Free energy of the Ising ferromagnet on the prismatic pentagonal lattice

The infinite prismatic pentagonal lattice has sites A, B and C in each cell (x,y). The bonds are A–B, A–B(−1,0), A–C(0,−1), B–C, C–C(1,0) and their translates, where a bare letter means cell 0. Each site has a spin + or −, and δᵢⱼ is 1 for equal spins and 0 otherwise. The Boltzmann weight has a factor 2^δᵢⱼ for each bond. Up to a shift of the energy's zero, that is H = −ΣJσᵢσⱼ with βJ = 0.347. Z sums these weights on a box of N sites with free boundaries. Bound p = lim (ln Z)/N, which is −βf per site.

Bounds are rounded outwards (lower ones down, upper ones up). Gaps and percentages come from the printed numbers.

Give the states +, − independent probabilities (7/9, 2/9) on A and B; (6/7, 1/7) on C. By Gibbs–Bogoliubov, p is at least any state's entropy plus its mean log weight, here 0.489843 + 1.153523 ln 2, so p ≥ 1.2894.

Order the sites by y, then x, then letter, and write the weight as a product of one factor W per site, which depends on that site and on a few earlier ones, its shield. Summing over the last site turns its W into a number R(shield), and so on backwards, so each site multiplies Z by between min R and max R. Moving a positive factor from some sites in one W to their translates in another leaves p unchanged, and can make R more even. Each site is numbered 0, and its shield 1, 2, … is the first k of its list, but always includes those before the semicolon, with which it interacts.
A: B(−1,0), C(0,−1); C(−1,0), C(1,−1), C(2,−1), C(3,−1), C(4,−1), C(−2,0), C(5,−1), C(−3,0), C(6,−1)
B: A; C(−1,0), C(1,−1), C(2,−1), C(3,−1), C(4,−1), C(−2,0), C(5,−1), C(−3,0), C(6,−1), C(−4,0)
C: B, C(−1,0); C(2,−1), C(1,−1), C(3,−1), C(4,−1), C(−2,0), C(5,−1), C(−3,0), C(6,−1), C(−4,0)
Shield states are listed up to reversing all spins.

With nothing moved, only the sites that interact with site 0 matter.
A: W = 2^(δ₀₁ + δ₀₂), so R(++) = 4 + 1 = 5, R(+−) = 2×2 = 4.
B: W = 2^δ₀₁, and R = 2 + 1 = 3 always.
C: W = 2^(δ₀₁ + δ₀₂), so R(++) = 4 + 1 = 5, R(+−) = 2×2 = 4.
Hence 4 × 3 × 4 ≤ e^(3p) ≤ 5 × 3 × 5, and 1.290 ≤ p ≤ 1.440.

At k = 2, move factors from 1,2 of C to 0,2 of B.
A: W = 2^(δ₀₁ + δ₀₂), so R(++) = 4 + 1 = 5, R(+−) = 2×2 = 4.
B: W = 2^δ₀₁ · (5/4)^δ₀₂, so R(++) = 5/2 + 1 = 7/2, R(+−) = 2 + 5/4 = 13/4.
C: W = 2^(δ₀₁ + δ₀₂) · (4/5)^δ₁₂, and R = 16/5 + 4/5 = 4 always.
Hence 4 × 13/4 × 4 ≤ e^(3p) ≤ 5 × 7/2 × 4, and 1.317 ≤ p ≤ 1.417.

At k = 3, move factors from 1,2 of A to 0,3 of B; 1,3 of A to 1,0 of C; 1,2 of B to 0,3 of A and 1,2 of C to 0,2 of B.
A: W = 2^(δ₀₁ + δ₀₂) · (4/5)^δ₁₂ · (55/56)^δ₁₃ · (19/18)^δ₀₃, so R(+++) = 209/63 + 11/14 = 517/126, R(++−) = 16/5 + 38/45 = 182/45, R(+−+) = 1045/504 + 55/28 = 2035/504, R(+−−) = 2 + 19/9 = 37/9.
B: W = 2^δ₀₁ · (5/4)^(δ₀₂ + δ₀₃) · (18/19)^δ₁₂, so R(+++) = 225/76 + 18/19 = 297/76, R(++−) = 45/19 + 45/38 = 135/38, R(+−+) = 5/2 + 5/4 = 15/4, R(+−−) = 2 + 25/16 = 57/16.
C: W = 2^(δ₀₁ + δ₀₂) · (56/55)^δ₀₁ · (4/5)^δ₁₂, so R(+++) = R(++−) = 896/275 + 4/5 = 1116/275, R(+−+) = R(+−−) = 112/55 + 2 = 222/55.
Hence 2035/504 × 135/38 × 222/55 ≤ e^(3p) ≤ 37/9 × 297/76 × 1116/275, and 1.352 ≤ p ≤ 1.393.

At k = 4, move factors from 1,2 of A to 0,3 of B; 1,4 of A to 0,4 of B; 1,3 of A to 1,0 of C; 2,4 of A to 2,0 of C; 1,2 of B to 0,3 of A; 1,3 of B to 0,4 of A and 1,2 of C to 0,2 of B.
A: W = 2^(δ₀₁ + δ₀₂) · (4/5)^δ₁₂ · (47/48)^δ₁₄ · (41/42)^(δ₁₃ + δ₂₄) · (13/12)^δ₀₃ · (27/25)^δ₀₄, so R(++++) = 3.494 + 0.746 = 4.240, R(+++−) = 4.228, R(++−+) = 4.132, R(++−−) = 4.136, R(+−++) = 4.148, R(+−+−) = 2.065 + 2.058 = 4.123, R(+−−+) = 4.237, R(+−−−) = 4.237.
B: W = 2^δ₀₁ · (5/4)^δ₀₃ · (48/47)^δ₀₄ · (12/13)^δ₁₂ · (25/27)^δ₁₃ · (19/15)^δ₀₂, so R(++++) = 3.619, R(+++−) = 3.579, R(++−+) = 3.542, R(++−−) = 3.517, R(+−++) = 3.537, R(+−+−) = 2.315 + 1.198 = 3.513, R(+−−+) = 2.043 + 1.583 = 3.626, R(+−−−) = 3.617.
C: W = 2^(δ₀₁ + δ₀₂) · (42/41)^(δ₀₁ + δ₀₂) · (15/19)^δ₁₂, so R(+−++) = R(+−+−) = R(+−−+) = R(+−−−) = 2×2.049 = 4.098, and otherwise R = 4.103.
Hence, rounding outwards, 4.123 × 3.512 × 4.097 ≤ e^(3p) ≤ 4.240 × 3.626 × 4.104, and 1.361 ≤ p ≤ 1.382.

Next, arbitrary moved factors are optimized for each side separately, the lower one by a local search. The upper bound is then the Markov entropy decomposition, which replaces the entropy per site by that of a site given its shield. Gaps are relative to Δ = p − 1.2708, the gain over uniformly random states, which is 0.101 at the midpoint of the best bounds.
k | shield states | p ≥ | p ≤ | gap/Δ | time
1 | 5 | 1.329 | 1.440 | 110% | 0.1 s
2 | 6 | 1.337 | 1.417 | 79% | 0.2 s
3 | 12 | 1.355 | 1.388 | 33% | 0.2 s
4 | 24 | 1.3693 | 1.3745 | 5.1% | 0.2 s
5 | 48 | 1.3709 | 1.3730 | 2.1% | 0.2 s
7 | 192 | 1.37161 | 1.37233 | 0.71% | 0.6 s
9 | 768 | 1.37183 | 1.37211 | 0.28% | 5 s
11 | 3,072 | 1.371918 | 1.372019 | 0.10% | 24 s

Adding C(1,−1) for A, C(2,−1) for B and C(1,−1) for C at k = 4 divides the gap by 6.3, while adding C(−1,0) for B at k = 2 removes 28% of it. The Bethe approximation, 1.3689, lies 3.0% of Δ below the best lower bound. At k = 7, the upper bound is 1.440 with nothing moved, no better with one-site factors, 1.37241 with pairs, no better with triples and 1.37233 with four-site factors, as with all factors.

The local distribution that attains the k = 11 upper bound has, uncertified, ⟨δᵢⱼ⟩ = 0.680, against 0.692 in the product state. With the weight 2^(δᵢⱼ) changed to w^(δᵢⱼ), the bounds on p are these.
w | product state ≥ | k = 7 ≥ | k = 7 ≤
5/4 | 0.879 | 0.88946348 | 0.88946366
3/2 | 1.031 | 1.065264 | 1.065278
5/3 | 1.118 | 1.173260 | 1.173333
2 | 1.289 | 1.37161 | 1.37233
5/2 | 1.586 | 1.6349 | 1.6411
3 | 1.862 | 1.8802 | 1.8885
5 | 2.688 | 2.68984 | 2.69027